Density-matrix conditions for 1,2,4,5-tetramethylenebenzene in the Hubbard model

The molecule is C₁₀H₁₀, with the SMILES [CH2]C1=CC(=C)C(=C)C=C1[CH2]. Its 10 carbons, numbered in that order, have one π orbital each, and the 10 bonds are 1–2–3–4–5, 6–7, 8–9–10, 2–9, 4–6 and 6–8. The Hamiltonian is H = −t Σ hᵢⱼ + U Σ nᵢ↑nᵢ↓, where hᵢⱼ = Σσ (c†ᵢσ cⱼσ + h.c.) hops along a bond. Here t = 1 and U = 1, so energies are in units of t.

We bound E₀, the lowest energy of this finite lattice model with 10 π electrons and any spin, by minimizing ⟨H⟩ under conditions that every two-electron density matrix obeys. The dual solutions are verified in interval arithmetic.

Bounds are rounded outwards (lower ones down, upper ones up, after a tiny safety margin that can shift even round values). Gaps, gains and their percentages come from the printed numbers.

The Hückel levels are ±2.303, ±1.618, ±1.303, ±0.618 and 0 (twice), so 10 free electrons leave an open shell, with two in the two orbitals at 0. The best determinant found, which breaks spin symmetry with |n↑ − n↓| up to 0.46, gives E₀ ≤ −9.4025 and a Lanczos vector of spin 0 over 63,504 determinants gives E₀ ≤ −9.5710, a correlation energy of 0.1685.

Averaged over spin rotations and the four permutations of the atoms that preserve H, the one- and two-electron density matrices have 719 distinct entries, which fix ⟨H⟩ and are tied by ⟨Σnᵢ⟩ = 10 and ⟨c†c(Σnᵢ − 10)⟩ = 0. Condition D asks for ⟨A†A⟩ ≥ 0 for every combination A of products cc, which gives blocks of 55 singlet and 45 triplet pairs. Alone, it lets all 45 electron pairs take the ground state of two electrons with the one-body terms divided by 9. That energy is at least −0.4745 for a singlet and −0.4357 for a triplet, so E₀ ≥ 45×(−0.4745) = −21.3525. This puts 8.82 electrons in one orbital.

Q does the same for c†c†, and G for c†c less a constant, with 100 charge and 100 spin operators. T1 and T2 ask for ⟨A†A + AA†⟩ ≥ 0 with A made of ccc or of c†cc, in which three-electron terms cancel; T2 has 1000 spin-½ and 450 spin-3/2 operators. Symmetry splits the blocks further.

conditions | largest block | seconds | E₀ ≥ | gap/correlation energy
DQ | 18 | 1.1 | −10.132 | 333%
DG | 26 | 3.8 | −9.6544 | 49%
DQG | 26 | 4.2 | −9.6403 | 41%
DQG + T1 | 83 | 18 | −9.5983 | 16%
DQG + T2 terms within a bond | 26 | 4.5 | −9.6403 | 41%
DQG + T2 terms on any two atoms | 72 | 6.6 | −9.6265 | 33%
DQG + T1 + T2 | 252 | 160 | −9.5833 | 7.3%

The optima found violate the missing conditions by these lowest eigenvalues, for A with a unit vector of coefficients over distinct products of spin orbitals.

optimum | Q (singlet, triplet) | G (charge, spin) | T1 (spin ½, 3/2) | T2 (spin ½, 3/2)
D | −3.8, −3.8 | −9.5, −35 | −3.9, −3.9 | −35, −35
DQ | imposed | −0.27, −0.17 | −0.076, −0.065 | −0.27, −0.20
DG | −0.039, −0.0034 | imposed | −0.039, −0.012 | −0.050, −0.018
DQG | imposed | imposed | −0.0090, −0.010 | −0.013, −0.017
DQG + T1 | imposed | imposed | imposed | −0.0040, −0.0044

A most violated T2 operator at the DQG optimum has 0%, 51% and 49% of its weight on one, two and three atoms. Of the 0.0570 that T1 and T2 gain together, T1 alone brings 74% and T2 within bonds 0%. Taking one block out of DQG lowers its unrounded bound by 0.121 for G's spin block, 0.023 for G's charge block, 0.013 for D's singlets and 0.013 for Q's singlets, and by under 0.001 for D's triplets or Q's triplets. Some of the uncertified optimal moments compare with the symmetry-averaged trial state's as follows.

moment | DQ | DQG | all five | trial state
⟨n₁↑n₁↓⟩ | 0.101 | 0.152 | 0.160 | 0.162
⟨n₂↑n₂↓⟩ | 0.131 | 0.208 | 0.218 | 0.220
⟨n₃↑n₃↓⟩ | 0.103 | 0.170 | 0.183 | 0.187
⟨h₁₂⟩ | 1.411 | 1.390 | 1.397 | 1.401
⟨h₂₃⟩ | 1.064 | 1.093 | 1.096 | 1.097
⟨h₂₉⟩ | 0.682 | 0.745 | 0.743 | 0.740
⟨S₁·S₂⟩ | −0.486 | −0.259 | −0.249 | −0.247
⟨S₂·S₃⟩ | −0.298 | −0.157 | −0.150 | −0.148
⟨S₂·S₉⟩ | −0.113 | −0.073 | −0.066 | −0.062
natural occupation 4 | 1.961 | 1.934 | 1.934 | 1.938
natural occupation 5 | 1.014 | 1.010 | 1.013 | 1.020
natural occupation 6 | 0.986 | 0.990 | 0.987 | 0.980
natural occupation 7 | 0.039 | 0.066 | 0.066 | 0.063

As U varies, the first three rungs give these lower bounds.

U | best determinant | trial spin | E₀ ≤ | DQ | DG | DQG | last gap/correlation energy
−4 | −24.590 | 0 | −25.468 | −180.001 | −26.011 | −25.922 | 52%
1 | −9.4025 | 0 | −9.5710 | −10.132 | −9.6544 | −9.6403 | 41%
2 | −7.357 | 0 | −7.866 | −9.190 | −8.110 | −8.075 | 41%
4 | −4.590 | 0 | −5.468 | −7.933 | −5.985 | −5.922 | 52%
8 | −2.446 | 0 | −3.148 | −6.417 | −3.781 | −3.726 | 82%
16 | −1.243 | 0 | −1.642 | −4.780 | −2.121 | −2.097 | 114%